A strict-correlation bound on the ground state of three electrons hopping on 11 sites of a triangular lattice

A finite lattice model has three spin-polarized electrons, at most one per site. Along two unit vectors at 60°, the sites are A (1,0), B (1,1), C (3,1), D (4,1), E (1,2), F (2,2), G (3,2), H (0,3), J (1,3), K (2,3), L (1,4):

  A
   B   C D
    E F G
   H J K
      L

The softened Coulomb pair energy 200/√(r² + 1) is rounded to w = 141, 100, 89, 71, 63, 55, 53, 49 at squared distances r² = 1, 3, 4, 7, 9, 12, 13, 16. A uniform field, adding 7 per unit of the first coordinate, gives the rounded site energies v = A 7, B 7, C 21, D 28, E 7, F 14, G 21, H 0, J 7, K 14, L 7. With n_i counting the particles on site i, the Hamiltonian is Ĥ = T + Σ v_i n_i + W, where W is the total repulsion and T hops with amplitude −t = −50 along the bonds AB, BE, CD, CF, CG, DG, EF, EH, EJ, FG, FJ, FK, GK, HJ, JK, JL, KL. E₀ is its lowest eigenvalue.

Bounds are rounded outwards (lower ones down, upper ones up). Gaps come from the printed numbers.

The pair energies are
    B  C   D   E   F   G   H   J   K   L
A 141 71  53  89  71  55  71  63  53  49
B     89  63 141 100  71 100  89  71  63
C        141 100 141 141  71  89 100  71
D             71 100 141  55  71  89  63
E                141  89 141 141 100  89
F                    141 100 141 141 100
G                         71 100 141  89
H                            141  89 100
J                                141 141
K                                    141

Upper bounds. Without hopping, the best configuration (list of occupied sites) is ADL, with repulsion 53 + 49 + 63 = 165 and site energy 42, so E₀ ≤ 207. A trial vector from diagonalizing 165 states gives E₀ ≤ −70.56, with ⟨n⟩ = A 0.58, B 0.35, C 0.26, D 0.30, E 0.17, F 0.16, G 0.31, H 0.16, J 0.34, K 0.17, L 0.20. Gaps are relative to the 277.56 that hopping gains.

Lower bounds. For any potential u, Ĥ = (T + Σ (v_i + u_i) n_i) + (W − Σ u_i n_i). The first part describes free fermions, and is at least the sum of its lowest filled levels, which are rounded down here. The second is classical, and is at least its minimum over the 165 configurations.
1. Take u = 0. The filled levels sum to −174.26 − 92.93 − 59.66 = −326.85. The classical minimum is 165, at ADL. So E₀ ≥ −161.85 (gap 33%).
2. Take u = −v, which leaves bare hopping. The filled levels sum to −186.46 − 107.85 − 69.16 = −363.47. The classical minimum is 165 + 42 = 207, at ADL. So E₀ ≥ −156.47 (gap 31%).
3. Take the mean field of the trial occupations, Σ_{j≠i} w_ij ⟨n_j⟩, rounded and shifted: u = (0, 78, 92, 43, 125, 139, 82, 77, 85, 103, 55). The filled levels sum to −76.72 − 22.11 − 9.65 = −108.48. The classical minimum is 300 − 320 = −20, at CEK. So E₀ ≥ −128.48 (gap 21%).
4. Maximize over u, which is Kohn–Sham theory with the strictly correlated functional, and round: u = (0, 37, 56, 19, 73, 90, 51, 37, 58, 58, 21). The filled levels sum to −114.63 − 47.58 − 31.18 = −193.39. The classical minimum is 223 − 114 = 109, at ACJ (tied with 10 others). So E₀ ≥ −84.39 (gap 5.0%).

Before u is rounded, mixtures of the free ground states and of the classical minima share one density, A 0.50, B 0.36, C 0.25, D 0.28, E 0.20, F 0.17, G 0.32, H 0.18, J 0.33, K 0.19, L 0.21 (uncertified; rounding makes them total 2.99). The determinant of the filled levels is itself a trial state, with energy at most −68.0. The gap of 13.83 has two sources: the trial vector lies 1.78 above step 4's sum of levels and 12.05 above its classical minimum. Eight of the vector's likeliest configurations are
configuration | repulsion W | Σu | W − Σu above its minimum | probability
AGJ | 55 + 63 + 100 = 218 | 109 | 0 | 0.063
ADJ | 53 + 63 + 71 = 187 | 77 | 1 | 0.055
ACJ | 71 + 63 + 89 = 223 | 114 | 0 | 0.051
BGJ | 71 + 89 + 100 = 260 | 146 | 5 | 0.038
BDJ | 63 + 89 + 71 = 223 | 114 | 0 | 0.036
BCJ | 89 + 89 + 89 = 267 | 151 | 7 | 0.031
AGH | 55 + 71 + 71 = 197 | 88 | 0 | 0.031
AGL | 55 + 49 + 89 = 193 | 72 | 12 | 0.029

Changing the hopping, with u optimized anew and each gap relative to that hopping's gain:
t | E₀ ≥, with u = 0 | E₀ ≥, best u | E₀ ≤ | gap
3 | 167.1 | 204.475 | 204.871 | 19%
8 | 138.7 | 186.82 | 190.76 | 24%
30 | −16.9 | 52.92 | 63.92 | 7.7%
50 | −161.9 | −84.39 | −70.56 | 5.0%
80 | −379.7 | −296.83 | −280.31 | 3.4%
300 | −1978.7 | −1888.45 | −1866.58 | 1.1%